Building Bazley's bound for ¹Σ⁺, ³Σ⁺ and ³Π in He₃H₂⁶⁺ (line, R = 1.5 bohr)

Two electrons move in the continuum around fixed nuclei: He(1), He(2), H(1), He(3) and H(2) lie on a line in that order, with spacing R, where R = 1.5. In atomic units Ĥ = h₁ + h₂ + 1/r₁₂, with h = −∇²/2 − 2/r_He(1) − 2/r_He(2) − 1/r_H(1) − 2/r_He(3) − 1/r_H(2). Energies omit the nuclear repulsion, 3·2/1.5 + 4/1.5 + 1/3 + 2/3 + 4/3 + 2/4.5 + 4/4.5 + 2/6 ≈ 10.667. The point group is C∞v, of whose rotations about the z axis only multiples of 45° are used to sort the states. In each of the sectors ¹Σ⁺ (totally symmetric), ³Σ⁺ and ³Π (transforming like x), the levels are E₀ ≤ E₁ ≤ …, with each multiplet counted once. Which configurations carry the lower bound on E₀?

Bounds are rounded outwards (lower ones down, upper ones up), and M's diagonal is rounded up with a margin. Gaps and percentages come from the printed numbers.

The states of h below −1.55 are counted by the eigenvalues above 1 of its Birman–Schwinger kernel. Expanding that in 1925 Sturmians, with a bound on the rest, shows that eigenvalue number 24 is at most 0.978, so there are only 23: 9×σ + 5×π + 2×δ. Gaussian orbitals |i⟩ approximate those, and 4×σ + 2×π more allow for correlation. Bounds on their residuals prove h ≥ Σ eᵢ|i⟩⟨i| − 1.55(1 − P), where P projects on all 31. These are the main ones used below, with their radius about the centre of charge, their mean inverse distance from each kind of centre (which shows where they sit) and their e:

orbital | √⟨r²⟩ | ⟨1/r_He(1)⟩ | ⟨1/r_He(2)⟩ | ⟨1/r_H(1)⟩ | ⟨1/r_He(3)⟩ | ⟨1/r_H(2)⟩ | e
1σ | 1.63 | 0.89 | 1.81 | 0.64 | 0.33 | 0.22 | −4.984
2σ | 1.94 | 0.29 | 0.39 | 0.77 | 1.86 | 0.61 | −4.491
3σ | 2.37 | 1.66 | 0.90 | 0.53 | 0.38 | 0.22 | −4.055
4σ | 1.76 | 0.51 | 0.79 | 1.16 | 0.74 | 0.44 | −3.319
1π | 2.0 | 0.48 | 0.69 | 0.59 | 0.39 | 0.25 | −2.819
5σ | 3.2 | 0.23 | 0.35 | 0.45 | 0.77 | 1.10 | −2.542
2π | 2.4 | 0.39 | 0.46 | 0.52 | 0.57 | 0.37 | −2.468
6σ | 2.5 | 0.47 | 0.57 | 0.54 | 0.33 | 0.28 | −2.299
3π | 2.8 | 0.46 | 0.45 | 0.45 | 0.44 | 0.35 | −2.026
4π | 3.4 | 0.32 | 0.42 | 0.36 | 0.30 | 0.23 | −1.688

Without repulsion a configuration has its bare energy, the sum of its e. A state with an electron outside P is only known to lie above −4.984 − 1.55 = −6.534, a ceiling on every bound from these orbitals. Bazley's projection restores part of the repulsion: by Cauchy–Schwarz, 1/r₁₂ is at least the operator that is (Q r₁₂ Q)⁻¹ on a set Q of configurations and 0 elsewhere, so that replacement lowers every level. A bound is set either by an eigenvalue of the matrix inside Q or by something left outside. Q starts from the lowest configuration. Each later step adds the lowest one outside if that holds the bound down, and otherwise the one that gains most at that step. The first few give a certificate: with their bare energies D on a diagonal and a rounded matrix M ≥ Q r₁₂ Q, completing squares in D + M⁻¹ − x leaves as many negative ones as there are eigenvalues below x. That is done with the exact M⁻¹ and shown rounded, without terms under 0.0005, and rounding M and x can leave it a little below the table's row for the same configurations. The conclusions use each table's last row, and not these short certificates.

¹Σ⁺ has 13·14/2 (σ⊗σ) + 7·8/2 (π⊗π) + 2·3/2 (δ⊗δ) = 122 configurations. From above, 256 correlated Gaussians give −9.1647, which leaves 0.8033 to recover from bare (1σ)².

added to Q | its bare energy | bound set by | E₀ ≥ | recovered
(1σ)² | −4.984 − 4.984 = −9.968 | 1σ 2σ | −9.475 | 61.4%
1σ 2σ | −4.984 − 4.491 = −9.475 | Q's matrix | −9.209 | 94.5%
1σ 3σ | −4.984 − 4.055 = −9.039 | Q's matrix | −9.204 | 95.1%
2σ 3σ | −4.491 − 4.055 = −8.546 | Q's matrix | −9.200 | 95.6%
(3σ)² | −4.055 − 4.055 = −8.110 | Q's matrix | −9.196 | 96.1%
1σ 6σ | −4.984 − 2.299 = −7.283 | Q's matrix | −9.193 | 96.5%
1σ 5σ | −4.984 − 2.542 = −7.526 | Q's matrix | −9.191 | 96.7%
all 122 |  | Q's matrix | −9.177 | 98.5%

For the first three, with x = −9.205:

rows of M | rows of M⁻¹, to four decimals | diagonal of D + M⁻¹ − x
1.225  −0.261  0.212 | 0.8474  0.0580  −0.1084 | 0.0844
−0.261  3.024  −0.422 | 0.0580  0.3488  0.0942 | 0.0788
0.212  −0.422  1.432 | −0.1084  0.0942  0.7421 | 0.9081

The quadratic form is about 0.908(v₃ − 0.119v₁ + 0.104v₂)² + 0.0715(v₁ + 0.969v₂)² + 0.0020v₂². Outside Q nothing is below (2σ)² at −8.982, so E₀ ≥ −9.205, against the table's −9.204. Ignoring everything outside Q, (1σ)² alone, with its own ⟨r₁₂⟩, would give the false −9.968 + 1/1.224 ≈ −9.151. Using only M's diagonal would give −9.152, which is 0.0127 above the upper bound.

³Σ⁺ has 13·12/2 (σ⊗σ) + 7·6/2 (π⊗π) + 2·1/2 (δ⊗δ) = 100 configurations. From above, 256 correlated Gaussians give −9.1379, which leaves 0.3371 to recover from bare 1σ 2σ.

added to Q | its bare energy | bound set by | E₀ ≥ | recovered
1σ 2σ | −4.984 − 4.491 = −9.475 | Q's matrix | −9.160 | 93.4%
2σ 3σ | −4.491 − 4.055 = −8.546 | Q's matrix | −9.153 | 95.5%
1σ 4σ | −4.984 − 3.319 = −8.303 | Q's matrix | −9.148 | 97.0%
2σ 4σ | −4.491 − 3.319 = −7.810 | Q's matrix | −9.147 | 97.3%
3σ 4σ | −4.055 − 3.319 = −7.374 | Q's matrix | −9.146 | 97.6%
1σ 3σ | −4.984 − 4.055 = −9.039 | Q's matrix | −9.145 | 97.9%
2σ 6σ | −4.491 − 2.299 = −6.790 | Q's matrix | −9.145 | 97.9%
all 100 |  | Q's matrix | −9.143 | 98.5%

For the first three, with x = −9.15:

rows of M | rows of M⁻¹, to four decimals | diagonal of D + M⁻¹ − x
3.19  −0.65  −0.42 | 0.3319  0.0541  0.0563 | 0.0069
−0.65  3.84  0.14 | 0.0541  0.2698  −0.0064 | 0.8738
−0.42  0.14  2.34 | 0.0563  −0.0064  0.4378 | 1.2848

The quadratic form is about 1.285(v₃ + 0.044v₁ − 0.005v₂)² + 0.874(v₂ + 0.062v₁)² + 0.0011v₁². Outside Q nothing is below 1σ 3σ at −9.039, so E₀ ≥ −9.15, against the table's −9.148.

³Π has 13·7 (σ⊗π) + 7·2 (π⊗δ) = 105 configurations. From above, 256 correlated Gaussians give −7.2960, which leaves 0.5070 to recover from bare 1σ 1π.

added to Q | its bare energy | bound set by | E₀ ≥ | recovered
1σ 1π | −4.984 − 2.819 = −7.803 | 1σ 2π | −7.452 | 69.2%
1σ 2π | −4.984 − 2.468 = −7.452 | Q's matrix | −7.335 | 92.3%
1σ 4π | −4.984 − 1.688 = −6.672 | Q's matrix | −7.330 | 93.3%
1σ 3π | −4.984 − 2.026 = −7.010 | Q's matrix | −7.328 | 93.7%
3σ 1π | −4.055 − 2.819 = −6.874 | Q's matrix | −7.325 | 94.3%
1π 6σ | −2.819 − 2.299 = −5.118 | Q's matrix | −7.322 | 94.9%
3σ 2π | −4.055 − 2.468 = −6.523 | Q's matrix | −7.320 | 95.3%
all 105 |  | Q's matrix | −7.310 | 97.2%

For the first three, with x = −7.333:

rows of M | rows of M⁻¹, to four decimals | diagonal of D + M⁻¹ − x
2.11  −0.45  −0.35 | 0.5005  0.0809  0.0562 | 0.0305
−0.45  2.89  −0.15 | 0.0809  0.3599  0.0247 | 0.2409
−0.35  −0.15  3.33 | 0.0562  0.0247  0.3073 | 0.9683

The quadratic form is about 0.968(v₃ + 0.058v₁ + 0.026v₂)² + 0.240(v₂ + 0.331v₁)² + 0.0010v₁². Outside Q nothing is below 2σ 1π at −7.310, so E₀ ≥ −7.333, against the table's −7.330.

Taking out of the full Q every configuration with an orbital of one symmetry lowers the bounds by:

orbitals | ¹Σ⁺ | ³Σ⁺ | ³Π
σ | 0.791 (to bare (1σ)²) | 0.332 (to bare 1σ 2σ) | 0.493 (to bare 1σ 1π)
π | 0.003 | under 0.001 | 0.493 (to bare 1σ 1π)
δ | under 0.001 | under 0.001 | 0.002

The full bounds took 32 s. In the vector that attains each (uncertified), the slack comes from the projected repulsion and from replacing h by e. Those two parts reach from the unrounded bound up to that vector's own true energy, and so need not add up to the gap to the Gaussians' upper bound. That gap is also given relative to the ionization energy (the ion's ground energy, from a separate trial function, less this level's upper bound: −4.982 + 9.164 = 4.182 for ¹Σ⁺, −4.982 + 9.137 = 4.155 for ³Σ⁺, −4.982 + 7.296 = 2.314 for ³Π).

sector | leading weights | true − projected repulsion | ⟨h₁ + h₂⟩ − bare | gap
¹Σ⁺ | 1σ 2σ 0.657, (1σ)² 0.304, 1σ 3σ 0.022 | 0.4401 − 0.4261 = 0.0140 | 0.0032 | 0.0123 (0.29%)
³Σ⁺ | 1σ 2σ 0.988, 2σ 3σ 0.0054, 1σ 3σ 0.0039 | 0.3240 − 0.3229 = 0.0011 | 0.0032 | 0.0051 (0.12%)
³Π | 1σ 1π 0.877, 1σ 2π 0.106, 1σ 3π 0.0055 | 0.4545 − 0.4398 = 0.0147 | 0.0030 | 0.0140 (0.61%)